Closed-form bounds for a benzenoid C₃₃H₁₉ radical of eight rings in the Hubbard model

The molecule is C₃₃H₁₉, with the SMILES [CH]1C=C2C(=CC3=C4C=CC5=C(C6=CC=CC=C6C=C5)C4=CC4=C3C2=CC=C4)C2=CC=CC=C12. Its 33 carbons, numbered in that order, have one π orbital each, and the 40 bonds are 1–2–…–19, 20–21–…–27, 28–29–30–31–32–33, 1–33, 3–24, 4–28, 6–23, 7–20, 10–19, 11–20, 12–17, 22–27 and 28–33. The Hamiltonian is H = −t Σ hᵢⱼ + U Σ nᵢ↑nᵢ↓, where hᵢⱼ = Σσ (c†ᵢσ cⱼσ + h.c.) hops along a bond. Here t = 1 and U = 3, so energies are in units of t.

We bracket E₀, the lowest energy of this finite lattice model with 33 π electrons, from the bond graph and its spectrum. Working figures are rounded, while bounds come from interval arithmetic.

Bounds are rounded outwards (lower ones down, upper ones up), and working figures to the nearest. Gaps and percentages come from the printed bounds.

The graph is bipartite, with the 17 atoms 1, 3, 5, 7, 9, 11, 13, 15, 17, 19, 21, 23, 25, 27, 28, 30 and 32 on one sublattice and 16 on the other, so by Lieb's theorem the ground state has spin 1/2. Its adjacency matrix A has one zero eigenvalue, and the others are ±x, where y = x² solves y¹⁶ − 40y¹⁵ + 719y¹⁴ − … + 7687 = 0. So x = 2.61779, 2.44649, 2.25298, 2.00933, 1.78823, 1.71653, 1.50425, 1.37881, 1.35010, 1.23350, 1.08973, 1.07247, 0.81546, 0.79133, 0.66925 and 0.56511. Dropping the repulsion gives E₀ ≥ −2Σx ≥ −46.603.

Langer and Mattis's bound splits H − 24.75 by spin, into two copies of Tσ + 0.75Σsᵢ(nᵢσ − ½), where Tσ is one spin's hopping and sᵢ = 2nᵢ,−σ − 1 = ±1 is conserved. With s the diagonal matrix of those signs, each is at least −½tr√(A² + 0.5625 − 0.75(As + sA)). Changing sign on one sublattice reverses only the last term, so by concavity it can be dropped:
E₀ ≥ 24.75 − tr√(A² + 0.5625) ≈ 24.75 − 2(2.7231 + 2.5589 + 2.3745 + 2.1447 + 1.9391 + 1.8732 + 1.6809 + 1.5696 + 1.5444 + 1.4436 + 1.3229 + 1.3087 + 1.1079 + 1.0903 + 1.0052 + 0.9391) − 0.75 = −29.2522, and the certified bound is E₀ ≥ −29.253.

Counting closed walks avoids the eigenvalues. From tr A² = 80, Jensen's inequality gives E₀ ≥ 24.75 − 33√(80/33 + 0.5625) ≥ −32.282. The graph has 40 bonds, 61 two-bond paths, 95 three-bond paths, 14 three-armed stars and eight 6-cycles, so tr A⁴ = 2×40 + 4×61 = 324 and tr A⁶ = 2×40 + 12×61 + 6×95 + 12×14 + 12×8 = 1646. The Gauss rule with these moments of y = x² has nodes at the roots of 2146y² − 14199y + 13352, 1.1351 and 5.4814, with weights 23.2119 and 9.7881. It can only overestimate √(y + 0.5625), whose fourth derivative is negative, so E₀ ≥ −29.557, which recovers 90% of the 3.029 that Jensen lost.

For upper bounds, let the two spins fill the negative levels of −A with opposite staggered potentials ±Δ. At Δ = 0.8, with ω = √(x² + Δ²), each eigenvalue ±x contributes −x²/ω to the hopping energy and Δ/ω to the total staggered moment.

x | eigenvalues | ω | x²/ω | Δ/ω
2.61779 | 2 | 2.73730 | 2.50350 | 0.29226
2.44649 | 2 | 2.57397 | 2.32532 | 0.31080
2.25298 | 2 | 2.39080 | 2.12310 | 0.33462
2.00933 | 2 | 2.16273 | 1.86681 | 0.36990
1.78823 | 2 | 1.95902 | 1.63233 | 0.40837
1.71653 | 2 | 1.89380 | 1.55585 | 0.42243
1.50425 | 2 | 1.70375 | 1.32811 | 0.46955
1.37881 | 2 | 1.59409 | 1.19260 | 0.50185
1.35010 | 2 | 1.56932 | 1.16150 | 0.50977
1.23350 | 2 | 1.47021 | 1.03490 | 0.54414
1.08973 | 2 | 1.35185 | 0.87843 | 0.59178
1.07247 | 2 | 1.33798 | 0.85965 | 0.59792
0.81546 | 2 | 1.14236 | 0.58211 | 0.70030
0.79133 | 2 | 1.12526 | 0.55650 | 0.71095
0.66925 | 2 | 1.04302 | 0.42942 | 0.76700
0.56511 | 2 | 0.97946 | 0.32605 | 0.81678
0.00000 | 1 | 0.80000 | 0.00000 | 1.00000

The hopping energy is −40.71236, and the moment per atom is m = 0.536268. Each atom's double occupancy is (1 − mᵢ²)/4, and uneven moments only lower the total, so this spin-density wave's repulsion is at most 24.75(1 − m²) ≈ 17.63231, and E₀ ≤ −23.080. A self-consistent unrestricted determinant reaches −23.139, with |n↑ − n↓| = 0.63 (21), 0.61 (5), 0.60 (1, 9, 27), 0.59 (2, 8, 16, 18, 19, 25, 32), 0.58 (13, 29), 0.57 (14, 15, 30), 0.56 (26, 31), 0.49 (11), 0.48 (3, 6, 7), 0.47 (4, 12, 20, 24, 28) and 0.46 (10, 17, 22, 23, 33) on the atoms in brackets.

A product of singlets puts the six-electron ground state on the hexagons {1, 2, 3, 4, 28, 33}, {7, 8, 9, 10, 11, 20}, {12, 13, 14, 15, 16, 17} and {22, 23, 24, 25, 26, 27} (at most −4.4333 each) and the two-electron one on 5–6, 18–19, 29–30 and 31–32 (1.5 − √6.25 = −1.0000 each), and leaves one electron on atom 21. The other 12 bonds average to zero, so E₀ ≤ −21.733.

With the unrestricted determinant, −29.253 ≤ E₀ ≤ −23.139, a gap of 26% of that state's binding energy from separate atoms. The ground state is also a trial state at any other U′, with energy E₀ + (U′ − 3)D, where D = Σ⟨nᵢ↑nᵢ↓⟩. Langer and Mattis's bound is −46.603 at U′ = 0 and −15.308 at U′ = 9, so (−15.308 + 23.139)/6 ≤ D ≤ (−23.139 + 46.603)/3. The mean double occupancy D/33 therefore lies between 0.039 and 0.238.